The best order of 8 unequal ions on a ring

8 classical particles move on a circle of radius 1: 4 of kind A (charge q = 2), 3 of kind B (charge q = 6) and 1 of kind C (charge q = 9). A pair at chord distance r adds qq′/r. Find the order in the ground state, and enclose its energy E₀.

Bounds, including the cost of other orders, are rounded outwards (lower ones down, upper ones up), and the closest rival's energy down and its slack up. Percentages come from the printed bounds.

Clusters first. Each pair is best off diametrically opposite, which gives AA 6 × 2, AB 12 × 6, AC 4 × 9, BB 3 × 18, BC 3 × 27. So E₀ ≥ 255. The sum of a triple's three such pair energies has the minimum (certified as below) AAA 6.928 (×4), AAB 15.816 (×18), AAC 22.265 (×6), ABB 33.750 (×12), ABC 46.755 (×12), BBB 62.354 (×1), BBC 82.851 (×3). Each pair lies in 6 triples, and dividing the total by 6 gives E₀ ≥ 287.15. The 70 clusters of 4, divided by 15, give 312.83. The 56 clusters of 5, divided by 20, give 334.75.

In a fixed cyclic order a pair's angle θ stays between 0 and 2π, and with r = 2 sin(θ/2) its energy has a second derivative of at least (1/8)qq′. Under shifts δ with Σqδ = 0, the pairs' Taylor terms ½ × (1/8)qq′(δ − δ′)² add up to (35/16)Σqδ², as Σq = 35. So trial angles with net torques G (per radian) bound their whole order by E ≥ E_trial − Σ (4/35)G²/q. Take ABABABAC at 0, 43.5, 86.1, 128.6, 171.1, 213.7, 257.2, 308.6 degrees. For each later particle, a row gives the distance, the pair energy and the torque on that particle, each calculated from the angles.
A₁ | 0.7411, 16.19182, 20.2926 | 1.3653, 2.92982, 1.5682 | 1.8022, 6.6587, 1.6023 | 1.994, 2.00605, 0.0781 | 1.9141, 6.26915, −0.9494 | 1.563, 2.55911, −1.0215 | 0.8673, 20.75363, −21.5614
B₂ | 0.7265, 16.51749, 21.1826 | 1.3525, 26.61803, 14.4988 | 1.7945, 6.68704, 1.6452 | 1.9927, 18.06603, 0.7744 | 1.9141, 6.26915, −0.9494 | 1.4734, 36.65055, −16.8215
A₃ | 0.7249, 16.55455, 21.285 | 1.3512, 2.96037, 1.6153 | 1.7945, 6.68704, 1.6452 | 1.994, 2.00605, 0.0781 | 1.864, 9.65657, −1.8776
B₄ | 0.7249, 16.55455, 21.285 | 1.3525, 26.61803, 14.4988 | 1.8022, 6.6587, 1.6023 | 2, 27, 0
A₅ | 0.7265, 16.51749, 21.1826 | 1.3653, 2.92982, 1.5682 | 1.864, 9.65657, 1.8776
B₆ | 0.7411, 16.19182, 20.2926 | 1.4734, 36.65055, 16.8215
A₇ | 0.8673, 20.75363, 21.5614
particle | G | slack
A₁ | −0.0089 | 4.5×10⁻⁶
B₂ | −0.0375 | 2.7×10⁻⁵
A₃ | 0.0048 | 1.3×10⁻⁶
B₄ | 0 | 0
A₅ | −0.0048 | 1.3×10⁻⁶
B₆ | 0.0375 | 2.7×10⁻⁵
A₇ | 0.0089 | 4.5×10⁻⁶
C₈ | 0 | 0
The rows' pair energies sum to 57.36828 + 110.80829 + 37.86458 + 76.83128 + 29.10388 + 52.84237 + 20.75363. The minimum for ABABABAC is therefore in [385.5722, 385.5724].

trial for ABABABAC | lower | upper | gap/E₀
equal spacing | 375 | 388 | 3.4%
equilibrium rounded to 5° | 377.5 | 386.1 | 2.2%
equilibrium rounded to 1° | 385.34 | 385.60 | 0.067%
equilibrium rounded to 0.1° | 385.572254 | 385.572321 | 1.7×10⁻⁵%
Measured from the final upper bound, the cluster bounds leave 34%, 26%, 19% and 13%.

The closest rival, AABBABAC, taken at 0, 28.5, 70.6, 129.7, 172.5, 215.3, 258.7, 310, has the torques −0.0537, 0.1646, −0.216, 0.0995, 0.0995, −0.187, 0.0986, −0.0056, so it can't go below its energy less its slack, 385.886 − 0.005 = 385.881. Certifying all 19 orders (up to rotation and reflection) at their equilibria, in interval arithmetic, took 0.03 s. The table has the lowest 14 and the highest two.
rank | order | spacings, each to the nearest degree | E, at least
1 | ABABABAC | 43, 43, 43, 43, 43, 43, 51, 51 | 385.572306
2 | AABBABAC | 29, 42, 59, 43, 43, 43, 51, 50 | 385.885
3 | AABABBAC | 28, 42, 42, 43, 60, 44, 51, 50 | 385.921
4 | AABACABB | 28, 41, 43, 51, 52, 44, 59, 42 | 386.054
5 | AABABABC | 28, 42, 42, 42, 43, 43, 69, 50 | 386.233
6 | AABBBAAC | 29, 42, 60, 60, 42, 29, 50, 50 | 386.242
7 | AABABACB | 28, 41, 42, 43, 44, 52, 69, 42 | 386.364
8 | AABABCAB | 28, 41, 42, 43, 69, 51, 43, 41 | 386.399
9 | AAABBBAC | 28, 27, 41, 59, 60, 44, 51, 49 | 386.515
10 | AABBAABC | 29, 42, 59, 42, 28, 42, 69, 50 | 386.64
11 | AAABBABC | 28, 27, 41, 59, 43, 43, 69, 50 | 386.78
12 | AABAABBC | 28, 41, 41, 28, 42, 60, 70, 50 | 386.79
13 | AAABABBC | 28, 27, 41, 42, 43, 60, 70, 50 | 386.90
14 | AAABBACB | 27, 27, 41, 59, 44, 52, 69, 41 | 387.00
18 | AAAABBBC | 27, 26, 27, 41, 59, 60, 70, 49 | 387.61
19 | AAAABBCB | 27, 26, 27, 41, 60, 70, 69, 41 | 388.16
The first equilibrium's energy is at most 385.572307. So 385.572306 ≤ E₀ ≤ 385.572307, and the ground state is ABABABAC. Any inequivalent order costs at least 0.31 more, about 0.080% of E₀.